Bounds on the spin states of a dimer of σ-, π- and δ-bonded ions with eight electrons

The cluster has eight orbitals and eight electrons, with model parameters in eV:
- ions A and B: orbitals σ, π, π′ and δ at ε = 0, with σ raised by 0.3; U = 5, J = 0.8
Each atom has Σ εᵢnᵢ + U Σ nᵢ↑nᵢ↓, plus Kanamori's (U − 5J/2)nᵢnⱼ − 2J Sᵢ·Sⱼ + J(c†ᵢ↑c†ᵢ↓cⱼ↓cⱼ↑ + h.c.) for each pair of its orbitals. The hopping −t Σσ (c†ᵢσ cⱼσ + h.c.) has t = 1.2 for A(σ)–B(σ); t = 0.6 for A(π)–B(π) and A(π′)–B(π′); t = 0.15 for A(δ)–B(δ).

E(S) is this finite model's lowest energy with total spin S, measured from 31.8 eV, the rounded minimum without hopping. Which spin is lowest, and how much of the Hilbert space does a proof need?

Bounds are rounded outwards (lower ones down, upper ones up, after a tiny safety margin that can shift even round values). Unless stated otherwise, differences and percentages come from the printed numbers.

Write n(s) for an atom with n electrons and spin s. The atomic multiplets used below are
- A and B: 2(1) at 2.6 and 2.9; 3(3/2) at 7.8 and 8.1; 3(1/2) at 10.2 and 10.5; 4(2) at 15.9; 4(1) at 19.046, 19.1, 20.7 and 20.754; 5(3/2) at 31.1 and 31.4; 5(1/2) at 33.5 and 33.8; 6(1) at 48.9 and 49.2

Sort the states of spin S into classes by the multiplet on each atom, merging classes that differ by a symmetry of the bond pattern. If a state's parts have lengths xₖ, then ⟨H⟩ ≥ Σ fₖxₖ² − 2Σ τₖₗxₖxₗ, where fₖ is class k's atomic energy and τₖₗ, for l < k, is the norm of the hopping between two classes. So this comparison matrix's lowest eigenvalue bounds E(S) from below. H also conserves the parity of the electron count in each of {A(σ), B(σ)}, {A(π), B(π)}, {A(π′), B(π′)} and {A(δ), B(δ)}, so each parity sector can have its own matrix, and E(S) is at least the least of their bounds. Numerically a lowest state lies in (even, even, even, even) for S = 0 and 3. There the matrix has 50 classes for S = 0 and four classes for S = 3, of which the table lists the main ones.

class | A B | f | τ to earlier rows, S = 0 | τ to earlier rows, S = 3 | x² at the bound, S = 0 | true weight
1 | 4(2) 4(2) | 0 | – | – | 0.871 | 0.900
2 | 4(2) 4(1) | 3.2 | no such state | – | – | –
3 | 4(1) 4(1) | 6.292 | – | no such state | 0.003 | 0.002
4 | 4(1) 4(1) | 6.4 | – | no such state | 0.009 | 0.004
5 | 5(3/2) 3(3/2) | 31.1 + 8.1 − 31.8 = 7.4 | 1.36 to 1, 0.917 to 3, 1.06 to 4 | 0.862 to 1, 1.20 to 2 | 0.041 | 0.033
6 | 5(3/2) 3(3/2) | 31.4 + 7.8 − 31.8 = 7.4 | 1.90 to 1, 0.659 to 3, 1.47 to 4 | 1.20 to 1, 2.08 to 2 | 0.064 | 0.058
7 | 4(1) 4(1) | 20.7 + 19.1 − 31.8 = 8 | 0.995 to 5 | no such state | 0.001 | <10⁻⁵
8 | 4(1) 4(1) | 20.754 + 19.046 − 31.8 = 8 | 1.39 to 5, 0.995 to 6 | no such state | 0.005 | 0.0004
9 | 4(1) 4(1) | 9.6 | 0.757 to 5 | no such state | 0.0004 | 0.0002
10 | 4(1) 4(1) | 9.708 | 0.917 to 5, 0.659 to 6 | no such state | 0.002 | 0.001
11 | 5(1/2) 3(1/2) | 33.5 + 10.5 − 31.8 = 12.2 | 0.649 to 3, 1.48 to 4, 0.925 to 7, 0.980 to 8, 0.561 to 9, 0.649 to 10 | no such state | 0.001 | 0.0002
12 | 5(1/2) 3(1/2) | 33.8 + 10.2 − 31.8 = 12.2 | 0.510 to 3, 2.08 to 4, 0.771 to 8, 0.510 to 10 | no such state | 0.0008 | 0.0001
13 | 6(1) 2(1) | 48.9 + 2.9 − 31.8 = 20 | 1.07 to 5, 0.793 to 11 | no such state | 0.0002 | 0.00009
14 | 6(1) 2(1) | 49.2 + 2.6 − 31.8 = 20 | 1.39 to 5, 0.995 to 6, 0.980 to 11, 0.771 to 12 | no such state | 0.0009 | 0.0006
the rest | … | … | … | … | 0.001 | 0.00008

With their entries unrounded, the whole matrices' lowest eigenvalues are at least −0.810 and −0.356. Next, keep all states below a cut in f. Alone they give an upper bound. Keeping their coupling to the rest, whose own block is replaced by floors from its comparison matrix, gives a lower bound. For S = 0 the cuts keep 1, 1, 358 and 1407 of 1764 states. The last row is a verified diagonalization, and the others took 65 s in all.

method | E(0) | E(1) | E(2) | E(3)
classes by charge alone | ≥ −1.941 | ≥ −1.811 | ≥ −1.211 | ≥ −0.736
classes by multiplet | ≥ −0.810 | ≥ −0.766 | ≥ −0.621 | ≥ −0.360
classes by multiplet and parity | ≥ −0.810 | ≥ −0.756 | ≥ −0.609 | ≥ −0.356
cut at 1 eV | [−0.810, 0.001] | [−0.756, 0.001] | [−0.609, 0.001] | [−0.356, 0.001]
cut at 6 eV | [−0.810, 0.001] | [−0.756, 0.001] | [−0.609, 0.001] | [−0.310, 0.001]
cut at 10 eV | [−0.762, −0.725] | [−0.685, −0.659] | [−0.530, −0.523] | [−0.310, −0.309]
cut at 16 eV | [−0.748, −0.728] | [−0.674, −0.660] | [−0.530, −0.523] | [−0.310, −0.309]
all states | [−0.7426, −0.7425] | [−0.6720, −0.6719] | [−0.5291, −0.5290] | [−0.3091, −0.3090]

For S = 0 the multiplet bound in the sector shown misses the last row's upper end by 0.0675 eV, or 9.1% of |E(0)|, which measures the gain from hopping. Making the true state's couplings between classes all negative accounts for 1% of the unrounded slack; that part is interference around loops of classes. The ground state is a singlet, as the same diagonalization puts the spins not shown at or above −0.01 eV, and the triplet is 70.5 to 70.7 meV higher. Given its upper bound, the rows down to the cut at 10 eV already exclude the other spins shown.

With every hopping scaled, the bound by multiplet and parity and a numerical eigenvector give these brackets.

factor | E(0) | E(1) | E(2) | E(3) | width/|E(0)|
0.25 | [−0.04633, −0.04611] | [−0.04175, −0.04151] | [−0.03255, −0.03231] | [−0.01867, −0.01848] | 0.48%
0.5 | [−0.1884, −0.1847] | [−0.1705, −0.1665] | [−0.1340, −0.1299] | [−0.0775, −0.0746] | 2.0%
1.5 | [−2.106, −1.672] | [−2.188, −1.521] | [−1.703, −1.211] | [−0.940, −0.731] | 26%
2 | [−4.406, −2.949] | [−4.860, −2.698] | [−3.537, −2.167] | [−1.852, −1.363] | 49%